Gap of a frustration-free condensate with 2 modes

N bosons with annihilators a, b have the Hamiltonian H/N, where H = 2B₁†B₁ + B₂†B₂ and
B₁ = a² − 2ab
B₂ = ab − 2b²
Bound the least nonzero level Δ as N → ∞.

All bounds are rounded outwards (lower ones down, upper ones up). The percentage width comes from the printed bounds.

H is a sum of positive terms hᵢⱼ, one for each pair of particles. On monomials in the creation operators it acts by differentiation, and is an integer matrix. Two particles: H = [[4,−4,0], [−8,9,−4], [0,−2,8]] on a²,ab,b². So a pair term has norm at most 13.702.

Upper bounds. A condensate φ on which every B vanishes has zero energy. Move one boson to an eigenvector of the weighted sum of ∇B∇Bᵀ/|φ|². That state is an eigenstate of H/N up to an error of order 1/√N, so each nonzero eigenvalue x is at least Δ. For example, by amplitudes a:b,
2:1 has [[9,−18], [−18,36]]/5, x(x − 9) = 0, so Δ ≤ 9.

Lower bounds. H² sums products of pair terms that coincide (≥ 0), share one particle (T) or are disjoint (R ≥ 0). If T + tR ≥ κH for n particles and some fixed t, averaging over the n-subsets of N particles gives T + tR(n − 3)/(N − 3) ≥ κH(N − 2)/(n − 2). For large N the left side is at most H², so Δ ≥ κ/(n − 2). For n = 3, κ is the least generalized eigenvalue away from the zero mode. On the class of connected states on which H acts:
a³,a²b,ab²,b³: H = [[12,−8,0,0], [−24,22,−12,0], [0,−12,26,−12], [0,0,−4,24]], T = [[192,−168,80,0], [−504,530,−404,96], [240,−404,554,−396], [0,32,−132,408]], 3κ³ − 156κ² + 2433κ − 11080 = 0, κ = 8.127
So Δ ≥ 8.12.
For n = 4, t = 1, κ is the least generalized eigenvalue away from the zero mode. On the class of connected states on which H acts:
a⁴,a³b,a²b²,ab³,b⁴: H = [[24,−12,0,0,0], [−48,39,−20,0,0], [0,−30,48,−24,0], [0,0,−16,51,−24], [0,0,0,−6,48]], T + R = [[864,−600,224,0,0], [−2400,2190,−1464,432,0], [1344,−2196,2684,−2016,480], [0,432,−1344,2550,−1968], [0,0,80,−492,2016]], κ = 16.79
So Δ ≥ 8.39.

Lower bounds on Δ as n grows. Knabe's version uses only the n-particle gap ε and the pair term's norm, and the other columns are κ/(n − 2):
n | largest matrix | gap ε of H ≥ | Knabe (ε − 13.702)/(n − 2) | t = 0 | t = 1 | t = 100 | seconds
3 | 4 | 16.54 | 2.838 | 8.12 | 8.12 | 8.12 | 0.01
4 | 5 | 25.76 | 6.029 | 8.13 | 8.39 | 8.981 | 0.01
5 | 6 | 34.86 | 7.05 | 8.13 | 8.54 | 8.9909 | 0.01
7 | 8 | 52.96 | 7.8516 | 8.13 | 8.69 | 8.9955 | 0.01
10 | 11 | 80.01 | 8.2885 | 8.14 | 8.79 | 8.9974 | 0.01
15 | 16 | 125 | 8.56 | 8.14 | 8.87 | 8.9985 | 0.02
25 | 26 | 215 | 8.75 | 8.14 | 8.925 | 8.99918 | 0.02

So 8.99918 ≤ Δ ≤ 9, a width of 0.0091% of the upper bound. A worst state (uncertified) at n = 25, t = 100 has mean composition 78:22%, against 80:20% for the best condensate above.